A strict-correlation bound on the ground state of six electrons hopping on 5 sites of a face-centred cubic lattice

A finite lattice model has six spin-½ electrons, at most two per site. With coordinates in units of 1/√2, the sites are A (1,2,0), B (1,3,1), C (1,0,2), D (0,1,2), E (1,2,2). The Coulomb pair energy 60/r is rounded to w = 60, 42, 35, 30, 27 at squared distances r² = 1, 2, 3, 4, 5. A pair on one site has w = 90. A trap 6r² around E gives the rounded site energies v = A 12, B 6, C 12, D 6, E 0. With n_i counting the particles on site i, the Hamiltonian is Ĥ = T + Σ v_i n_i + W, where W is the total repulsion and T hops with amplitude −t = −15 along the bonds AB, BE, CD, DE. E₀ is its lowest eigenvalue.

Bounds are rounded outwards (lower ones down, upper ones up). Gaps come from the printed numbers.

The pair energies are
   A  B  C  D  E
A 90 60 30 35 42
B    90 27 35 60
C       90 60 42
D          90 60
E             90

Upper bounds. Without hopping, the best configuration (list of occupied sites) is ABBCCD, with repulsion 693 and site energy 54, so E₀ ≤ 747. A trial vector from diagonalizing 100 states of least |S_z| gives E₀ ≤ 689.80, with ⟨n⟩ = A 1.40, B 1.07, C 1.66, D 0.82, E 1.04 (rounding makes them total 5.99). Gaps are relative to the 57.20 that hopping gains.

Lower bounds. For any potential u, Ĥ = (T + Σ (v_i + u_i) n_i) + (W − Σ u_i n_i). The first part describes free fermions, and is at least the sum of its lowest filled levels, which are rounded down here. The second is classical, and is at least its minimum over the 45 configurations.
1. Take u = 0. The filled levels sum to −2·21.57 − 2·6.30 + 2·7.90 = −39.94. The classical minimum is 693, at ABBCCD. So E₀ ≥ 653.06 (gap 64%).
2. Take u = −v, which leaves bare hopping. The filled levels sum to −2·25.99 − 2·15.00 + 2·0.00 = −81.98. The classical minimum is 693 + 54 = 747, at ABBCCD. So E₀ ≥ 665.02 (gap 43%).
3. Take the mean field of the trial occupations, Σ_{j≠i} w_ij ⟨n_j⟩ + 45⟨n_i⟩, rounded and shifted: u = (11, 30, 0, 47, 51). The filled levels sum to 2·6.29 + 2·11.27 + 2·33.72 = 102.56. The classical minimum is 731 − 186 = 545, at ABCDDE. So E₀ ≥ 647.56 (gap 74%).
4. Maximize over u, which is Kohn–Sham theory with the strictly correlated functional, and round: u = (8, 16, 0, 16, 32). The filled levels sum to −2·3.36 + 2·3.81 + 2·21.41 = 43.72. The classical minimum is 708 − 80 = 628, at AABCDE (tied with ABCCDE). So E₀ ≥ 671.72 (gap 32%).

Before u is rounded, mixtures of the free ground states and of the classical minima share one density, A 1.32, B 1.00, C 1.68, D 1.00, E 1.00 (uncertified). The determinant of the filled levels is itself a trial state, with energy at most 697.9. The gap of 18.08 has two sources: the trial vector lies 4.11 above step 4's sum of levels and 13.97 above its classical minimum. Eight of the vector's likeliest configurations are
configuration | repulsion W | Σu | W − Σu above its minimum | probability
ABCCDE | 700 | 72 | 0 | 0.160
AABCCE | 702 | 64 | 10 | 0.087
ABCCEE | 726 | 88 | 10 | 0.084
AABCDE | 708 | 80 | 0 | 0.082
ABBCCD | 693 | 56 | 9 | 0.075
AACCEE | 726 | 80 | 18 | 0.065
ABBCCE | 714 | 72 | 14 | 0.057
AACCDE | 718 | 64 | 26 | 0.056

Changing the hopping, with u optimized anew and each gap relative to that hopping's gain:
t | E₀ ≥, with u = 0 | E₀ ≥, best u | E₀ ≤ | gap
1 | 716.3 | 743.36 | 745.81 | 206%
3 | 711.5 | 733.75 | 741.50 | 141%
10 | 679.3 | 697.92 | 714.18 | 50%
15 | 653.0 | 671.72 | 689.80 | 32%
30 | 572.1 | 592.60 | 612.08 | 14%
100 | 190.3 | 213.69 | 234.55 | 4.1%